A one-dimensional mixture of one Bose gas and two Fermi gases with contact repulsion

Spinless particles fill an infinite line, with ħ = 1, total density 1 and pair potentials λc δ(x − x′). We bound the ground-state energy per particle, E, at λ = 0.05, 0.2, 0.5 and 5.

Species | Density | Mass | c with A | c with B | c with C
A (boson) | 0.2 | 1 | 4 | 6 | 0
B (fermion) | 0.3 | 1 | 6 | – | 3
C (fermion) | 0.5 | 2 | 0 | 3 | –

Bounds on E and e(γ) are rounded outwards (lower ones down, upper ones up). Gaps come from the printed numbers.

A Lieb–Liniger gas of density n, inverse mass μ and coupling g has the energy density μn³e(γ)/2, with γ = g/(μn). Here e rises from γ at weak coupling to π²/3, and is enclosed from its integral equation, at the unrounded γ. The lowest state of any symmetry is bosonic, so this is a lower bound for any set of species that share μ and g. Split H into such pieces, where the μ's of those that hold a species add to at most its 1/mass, and the g's of those that hold a pair to at most its λc. The pieces' energies add to a lower bound. Like fermions never meet, so their coupling counts as ∞.

λ | Piece | n | μ | g | γ | e(γ) ≥ | Energy
0.05 | AB | 0.5 | 0.11 | 0.2 | 3.64 | 1.5063 | 0.01036
0.05 | BC | 0.8 | 0.035 | 0.15 | 5.36 | 1.8257 | 0.01636
0.05 | B | 0.3 | 0.855 | ∞ | ∞ | 3.2898 | 0.03797
0.05 | C | 0.5 | 0.465 | ∞ | ∞ | 3.2898 | 0.09561
So E ≥ 0.1603. Unused coupling: AB 0.1.
0.2 | AB | 0.5 | 0.43 | 0.8 | 3.72 | 1.525 | 0.0410
0.2 | BC | 0.8 | 0.14 | 0.6 | 5.36 | 1.825 | 0.0654
0.2 | B | 0.3 | 0.43 | ∞ | ∞ | 3.289 | 0.0191
0.2 | C | 0.5 | 0.36 | ∞ | ∞ | 3.289 | 0.0740
So E ≥ 0.199. Unused coupling: AB 0.4.
0.5 | AB | 0.5 | 0.67 | 2 | 5.97 | 1.914 | 0.0801
0.5 | BC | 0.8 | 0.33 | 1.5 | 5.68 | 1.874 | 0.1583
0.5 | C | 0.5 | 0.17 | ∞ | ∞ | 3.289 | 0.0349
So E ≥ 0.273. Unused coupling: AB 1.
5 | AB | 0.5 | 0.5 | 17.4 | 69.6 | 3.108 | 0.0971
5 | BC | 0.8 | 0.5 | 15 | 37.5 | 2.966 | 0.3796
5 | A | 0.2 | 0.5 | 2.6 | 26.0 | 2.839 | 0.0057
So E ≥ 0.482. Unused coupling: AB 12.6.

From above, a group of species shares one Lieb–Liniger wavefunction, with μ averaged over its particles and g over its pairs. Groups that overlap are independent, and add the mean field λc n n′ for each two of their species. Separate domains divide the line; n is then the density inside one, and its energy is weighted by its share.

λ | Group | Domain (share) | n | μ | g | γ | e(γ) ≤ | Energy
0.05 | A | 1 (1) | 0.2 | 1 | 0.2 | 1.00 | 0.6393 | 0.00256
0.05 | B | 1 (1) | 0.3 | 1 | ∞ | ∞ | 3.290 | 0.04442
0.05 | C | 1 (1) | 0.5 | 0.5 | ∞ | ∞ | 3.290 | 0.10281
Mean field adds 0.04050, so E ≤ 0.1903.
0.2 | A | 1 (1) | 0.2 | 1 | 0.8 | 4.00 | 1.585 | 0.0063
0.2 | B | 1 (1) | 0.3 | 1 | ∞ | ∞ | 3.290 | 0.0444
0.2 | C | 1 (1) | 0.5 | 0.5 | ∞ | ∞ | 3.290 | 0.1028
Mean field adds 0.1620, so E ≤ 0.316.
0.5 | AB | 1 (1) | 0.5 | 1 | ∞ | ∞ | 3.290 | 0.2056
0.5 | C | 1 (1) | 0.5 | 0.5 | ∞ | ∞ | 3.290 | 0.1028
Mean field adds 0.2250, so E ≤ 0.534.
5 | A | 1 (0.58) | 10/29 | 1 | 20 | 58.0 | 3.075 | 0.0366
5 | C | 1 (0.58) | 25/29 | 0.5 | ∞ | ∞ | 3.290 | 0.3056
5 | B | 2 (0.42) | 5/7 | 1 | ∞ | ∞ | 3.290 | 0.2518
So E ≤ 0.594.

Method | λ = 0.05 | λ = 0.2 | λ = 0.5 | λ = 5
E ≥, pieces of one species (0.1 s per λ) | 0.1497 | 0.153 | 0.156 | 0.159
E ≥, pieces of up to two species (0.04 s) | 0.1603 | 0.199 | 0.273 | 0.482
E ≥, pieces of up to three species (0.04 s) | 0.1603 | 0.199 | 0.273 | 0.482
E ≤, all independent | 0.1903 | 0.316 | 0.562 | 4.210
E ≤, one group | 1.2338 | 1.234 | 1.234 | 1.234
E ≤, all apart | 0.6895 | 0.809 | 0.920 | 1.142
E ≤, best grouping | 0.1903 | 0.316 | 0.534 | 0.594
best gap/upper bound | 16% | 37% | 49% | 19%